Temple's bound by hand for the lowest Pᵉ level of charges −3, −1, +6 with masses 2, 1, 20

Particles 1, 2 and 3 have charges −3, −1, +6 and masses 2, 1, 20, and move in continuous space. With ħ = 1,
H = p₁²/4 + p₂²/2 + p₃²/40 − 18/r₁ − 6/r₂ + 3/r₁₂,
where r₁ and r₂ are measured from particle 3 and p₃ = −p₁ − p₂.
The Pᵉ sector has L = 1 and even parity. It has no s orbitals, so its continuum starts at E∞ = −73.63636363…, the 2p energy of the pair (1, 3), whose reduced mass is about 1.818. Enclose its lowest level E₁ with a single exponential, relative to the binding energy B = E∞ − E₁.

Bounds are rounded outwards (lower ones down, upper ones up). Gaps and the final percentages come from the printed numbers.

Removing the recoil. Particle 3's kinetic energy and a share of particle 1's attraction form a hydrogenic problem, with no s wave in this sector, so p₃²/40 − 1.64/r₁ ≥ −20 × 1.64²/8. That leaves an atom with a fixed centre:
H ≥ H′ = p₁²/4 + p₂²/2 − 16.36/r₁ − 6/r₂ + 3/r₁₂ − 6.724

The next level. Removing the positive term 3/r₁₂ lowers the first levels to −78.1364 (2p2p), −75.6364 (2p3p), −74.7614 (2p4p) and −74.3564 (2p5p). On 2p2p, 2p3p and 2p4p, r₁₂ has the matrix D ≈ [0.84981, −0.29095, −0.12116; −0.29095, 2.0907, −0.62466; −0.12116, −0.62466, 3.8375], and by Cauchy–Schwarz 1/r₁₂ is at least the operator that is D⁻¹ on them and 0 elsewhere (Bazley's projection). Adding 3D⁻¹ to their energies gives [−74.37445, 0.58759, 0.21442; 0.58759, −74.03634, 0.27901; 0.21442, 0.27901, −73.92746], with eigenvalues −74.8168, −74.1501 and −73.3713. 2p5p and the higher states stay put, so, rounding down, E₂ ≥ −74.357. With no level in between, (H − E₁)(H + 74.357) ≥ 0, which is Temple's E₁ ≥ ⟨H⟩ − σ²/(−74.357 − ⟨H⟩) for a state with ⟨H⟩ < −74.357 and variance σ².

An uncorrelated function. Take φ = A exp(−16.4r₁ − 1.2r₂), with wⱼ = xⱼ + iyⱼ, A = w₁z₂ − z₁w₂ and θᵢ the angle at particle i:
Hφ/φ = −74.72 + 0.04/r₁ − 3.48/r₂ + 3/r₁₂ − 0.984 cos θ₃.
Here ⟨1/r₁⟩ = 8.2, ⟨1/r₂⟩ = 0.6, ⟨1/r₁₂⟩ ≈ 0.5969 and ⟨cos θ₃⟩ = 0, so ⟨H⟩ ≈ −74.7200 + 0.3280 − 2.0880 + 1.7907 = −74.6893, which rounds up to −74.689. Also ⟨1/r₁₂²⟩ ≈ 0.4728, ⟨1/r₁²⟩ = 6724/75, ⟨1/(r₁r₁₂)⟩ ≈ 4.903, ⟨1/r₂²⟩ = 0.48, ⟨1/(r₂r₁₂)⟩ ≈ 0.4737, ⟨cos² θ₃⟩ = 0.2 and ⟨cos θ₃/r₁₂⟩ ≈ 0.01410. The covariances of 1/r₁, 1/r₂, 1/r₁₂ and cos θ₃ are
[22.41, 0, 0.008420, 0; 0, 0.1200, 0.1156, 0; 0.008420, 0.1156, 0.1165, 0.01410; 0, 0, 0.01410, 0.2000].
Weighted by the coefficients in Hφ/φ, the diagonal gives 0.036 + 1.453 + 1.049 + 0.194 and the cross terms −2.495, so σ² ≈ 0.237. Subtracting 0.237/0.332 gives −75.403 ≤ E₁ ≤ −74.689.

A correlated function. Take φ = A exp(−16.4r₁ − 1.2r₂ − 0.1r₁₂):
Hφ/φ = −74.7275 + 0.04/r₁ − 3.48/r₂ + 3.3/r₁₂ − 0.82 cos θ₁ − 0.12 cos θ₂ − 0.984 cos θ₃.
Here ⟨1/r₁⟩ ≈ 8.2036, ⟨1/r₂⟩ ≈ 0.64970, ⟨1/r₁₂⟩ ≈ 0.64634, ⟨cos θ₁⟩ ≈ 0.072724, ⟨cos θ₂⟩ ≈ 0.99390 and ⟨cos θ₃⟩ ≈ 0.0060604, so ⟨H⟩ ≈ −74.7275 + 0.3281 − 2.2610 + 2.1329 − 0.0596 − 0.1193 − 0.0060 = −74.7124, which rounds up to −74.712. The covariances of 1/r₁, 1/r₂, 1/r₁₂, cos θ₁, cos θ₂ and cos θ₃ are
[22.425, 8.2257e-4, 0.0098708, −0.11853, 0.016451, −0.0098773; 8.2257e-4, 0.14047, 0.13490, 0.016451, −0.0034769, −2.1200e-5; 0.0098708, 0.13490, 0.13654, −2.4834e-4, −0.0033940, 0.016451; −0.11853, 0.016451, −2.4834e-4, 0.19929, −4.1390e-4, −0.19755; 0.016451, −0.0034769, −0.0033940, −4.1390e-4, 2.3447e-4, −4.2401e-4; −0.0098773, −2.1200e-5, 0.016451, −0.19755, −4.2401e-4, 0.20007].
Weighted by the coefficients in Hφ/φ, the diagonal gives 0.036 + 1.701 + 1.487 + 0.134 + 0.000003 + 0.194 and the cross terms −3.419, so σ² ≈ 0.133. Subtracting 0.133/0.355 gives −75.087 ≤ E₁ ≤ −74.712.

For scale, a separate calculation with 111 Hylleraas terms gives −74.7275528 ≤ E₁ ≤ −74.7275439, whose upper end gives B ≈ 1.09. These are several choices of exp(−αr₁ − βr₂ + γr₁₂), some tuned on a coarse grid:
choice | α, β, γ | E₁ ≤ | σ² | E₁ ≥ | gap/B
hydrogenic | 16.3636…, 20/7, 0 | −73.753 | 5.46 | none, as ⟨H⟩ > −74.357 | –
tuned for ⟨H⟩ at γ = 0 | 16.4, 1.4, 0 | −74.721 | 0.2606 | −75.437 | 0.66
tuned for Temple at γ = 0 | 16.4, 1.2, 0 | −74.689 | 0.237 | −75.403 | 0.66
tuned for ⟨H⟩ | 16.4, 1.4, −0.05 | −74.725 | 0.164 | −75.171 | 0.41
tuned for Temple | 16.4, 1.2, −0.1 | −74.712 | 0.133 | −75.087 | 0.34
exact cusps | 16.3636…, 20/7, 1 | −74.298 | 21.4 | none, as ⟨H⟩ > −74.357 | –

One more term, ψ = (1 + t f) A exp(−16.4r₁ − 1.2r₂ − 0.1r₁₂), with t chosen for the lower bound:
f | t | E₁ ≤ | σ² | E₁ ≥ | gap/B
r₁₂ | 0.018 | −74.709 | 0.1282 | −75.074 | 0.33
(r₁ − r₂)² | −0.0079 | −74.716 | 0.1013 | −74.999 | 0.26
r₁r₂ | 0.017 | −74.712 | 0.0966 | −74.985 | 0.25
r₁ | 0.042 | −74.712 | 0.0860 | −74.955 | 0.22
(r₁₂ − r₂) | 0.017 | −74.712 | 0.1283 | −75.074 | 0.33
The table leaves out f = r₁₂², r₁r₂ cos θ₃, r₂ and r₂², each of which removes under 3% of the lower bound's error. For f = r₁, in Lehmann's form, E₁ ≥ −74.357 + ‖(H + 74.357)ψ‖²/⟨ψ|H + 74.357|ψ⟩ ≈ −74.357 − (0.2592 − 2.169t + 26.74t²)/(0.3552 + 0.1334t − 0.2611t²), which at t = 0.042 is at least −74.955.

Measured from −74.7275439, that function's upper bound is 1.4% of B higher and its lower bound 21% lower, against 310% without repulsion. Bazley's small matrix itself gives E₁ ≥ −74.817, which is 8.2% lower, and so beats every Temple bound from these one- and two-term functions.